A spin-6 Bose gas with collision energies 9, 0, 8, 6, 5, 9, 8: bounds for all particle numbers

N bosons of spin f = 6 share one spatial mode, so each has 13 states. With n_F the number of pairs of total spin F = 0, 2, 4, 6, 8, 10, 12,
H = 9 n₀ + 8 n₄ + 6 n₆ + 5 n₈ + 9 n₁₀ + 8 n₁₂.
Bound the ground-state energy E_N for every N, and the energy per pair e = lim 2E_N/N².

Bounds are rounded outwards (lower ones down, upper ones up), and the certificate's constant and x_F terms down. Gaps and percentages come from the printed numbers, and pair fractions are rounded to sum to 1.

The energy per pair is linear in the fractions x_F of pairs with each F, and any condensate bounds it from above. In one Zeeman state the x_F are squared Clebsch–Gordan coefficients, and the energies are about 8 for |6⟩, 8.478 for |5⟩, 7.237 for |4⟩, 7.138 for |3⟩, 7.457 for |2⟩, 6.359 for |1⟩ and 6.846 for |0⟩. The lowest has x = (0, 21/143, 280/2431, 420/3553, 360/2717, 16170/96577, 2376/7429). Among all superpositions of two Zeeman states, the following have the two lowest interior minima. The state √p |5⟩ + √(1 − p) |−4⟩ has at most (195/23) p² + 7.2367 (1 − p)² + 8.1794 p(1 − p), which is at most 5.923 at p = 0.418. The state √p |3⟩ + √(1 − p) |−1⟩ has at most 7.1385 p² + 6.3587 (1 − p)² + 10.8501 p(1 − p), which is at most 6.030 at p = 0.353. Varying all 13 amplitudes gives e ≤ 5.690, with x ≈ (0, 0.1823, 0.0081, 0.0954, 0.2842, 0.1913, 0.2387).

For k = 1, …, 12, the rank-k multipole's square, N + 2 Σ R_k(F) n_F with the 6j symbol R_k(F) = 13{6 6 F; 6 6 k}, isn't negative. So G_k = Σ R_k(F) x_F ≥ −1/(N − 1), which tends to 0. Minimizing over the x_F under such conditions bounds e from below. Start from e ≥ 0 at x₂ = 1, and each time impose the violated one that gains most. Only the closest runners-up are named, and bounds come from the unrounded minima.
1. G₁ = (−42 x₀ − 39 x₂ − 32 x₄ − 21 x₆ − 6 x₈ + 13 x₁₀ + 36 x₁₂)/42 is −13/14 there. Imposing G₁ ≥ 0 gives e ≥ 4.160, at x₂ = 12/25 and x₁₂ = 13/25. In its place, G₃ (which was −0.60) would give 3.407, G₈ (which was −0.48) would give 2.808 and G₁₀ (which was −0.36) would give 2.368.
2. G₁₀ = (624036 x₀ − 222870 x₂ − 20976 x₄ + 254541 x₆ + 77694 x₈ + 4981 x₁₀ + 36 x₁₂)/624036 is −0.171 there. Imposing G₁₀ ≥ 0 gives e ≥ 4.941, at x₂ ≈ 0.1842, x₈ ≈ 0.5282 and x₁₂ ≈ 0.2876. In its place, G₈ (which was −0.23) would give 4.687, G₆ (which was −0.048) would give 4.546 and G₃ (which was −0.082) would give 4.508.
3. G₅ = (−5236 x₀ − 578 x₂ + 2320 x₄ − 903 x₆ − 930 x₈ + 1749 x₁₀ + 484 x₁₂)/5236 is −0.0876 there. Imposing G₅ ≥ 0 gives e ≥ 5.469, at x₂ ≈ 0.270, x₆ ≈ 0.235, x₁₀ ≈ 0.102 and x₁₂ ≈ 0.393. In its place, G₆ (which was −0.19) would give 5.123.
4. G₈ = (49742 x₀ − 23902 x₂ + 17461 x₄ − 16485 x₆ + 18657 x₈ + 6193 x₁₀ + 121 x₁₂)/49742 is −0.194 there. Imposing G₈ ≥ 0 gives e ≥ 5.581, at x₂ ≈ 0.201, x₆ ≈ 0.089, x₈ ≈ 0.273, x₁₀ ≈ 0.189 and x₁₂ ≈ 0.248.
5. G₃ = (−308 x₀ − 184 x₂ + 19 x₄ + 140 x₆ + 58 x₈ − 132 x₁₀ + 121 x₁₂)/308 is −0.012 there. Imposing G₃ ≥ 0 gives e ≥ 5.584, at x₂ ≈ 0.2001, x₄ ≈ 0.0081, x₆ ≈ 0.0903, x₈ ≈ 0.2692, x₁₀ ≈ 0.1735 and x₁₂ ≈ 0.2588.
6. G₆ = (14212 x₀ − 1938 x₂ − 3800 x₄ + 5253 x₆ − 4710 x₈ + 5797 x₁₀ + 484 x₁₂)/14212 is −0.0057 there. Imposing G₆ ≥ 0 gives e ≥ 5.612, at x₂ ≈ 0.196, x₄ ≈ 0.006, x₆ ≈ 0.096, x₈ ≈ 0.269, x₁₀ ≈ 0.180 and x₁₂ ≈ 0.253.
All 12 now hold. As Σ x_F = 1,
9 x₀ + 8 x₄ + 6 x₆ + 5 x₈ + 9 x₁₀ + 8 x₁₂ ≥ 5.612 + 0.6548 G₁ + 5.731 G₅ + 4.174 G₈ + 2.855 G₃ + 4.841 G₆ + 3.6138 x₀,
so for every N, 5.612 N(N − 1) − 18.2558 N ≤ 2E_N ≤ 5.690 N(N − 1). This certificate is rounded.

Unrounded, the best condensate has, for k ≤ 8, G₁ ≈ 0, G₂ ≈ 0.079, G₃ ≈ 0.00026, G₄ ≈ 0.18, G₅ ≈ 0.0025, G₆ ≈ 0.00021, G₇ ≈ 0.13, G₈ ≈ 0.015. With its energy rounded up to 5.690, the excess of 0.078 over 5.612 comes from the certificate's terms (multiplier times value in the unrounded state), led by 4.174·0.0146 for G₈ (78%) and 5.731·0.00248 for G₅ (18%). The other 4% is rounding and smaller terms.

Any q of the bosons have at least the q-particle ground energy, so that energy per pair also bounds e. It can be taken for the plain H, or after subtracting the best multiples of the G_k.
q | levels | e ≥, plain | e ≥, with G_k | gap | time
2 | 7 | 0.000 | 5.612 | 6.2% | 1 ms
3 | 25 | 3.332 | 5.612 | 6.2% | 0.1 s
4 | 86 | 3.332 | 5.612 | 6.2% | 0.4 s
6 | 676 | 4.411 | 5.612 | 6.2% | 1 s
Gaps are shares of 633/91 − 5.690, the gain over the mean pair energy. So 5.612 ≤ e ≤ 5.690. With the energy capped at that upper bound, the linear program proves that the optimal condensate has x₀ ≤ 0.017 and a spin per boson, √(42 G₁), of at most 1.43.

At finite N, the bounds on E_N are:
N | ≥ (same certificate) | ≥ (linear program at this N) | ≤ (diagonalization) | ≤ (condensate)
4 | −2.9 | 16.0 | 20.0 | 34.2
5 | 10.4 | 31.4 | 43.0 | 56.9
6 | 29.4 | 51.8 | 66.2 | 85.4
8 | 84.1 | 106.6 | 132.1 | 159.4
9 | 119.8 | 141.3 | 177.9 | 204.9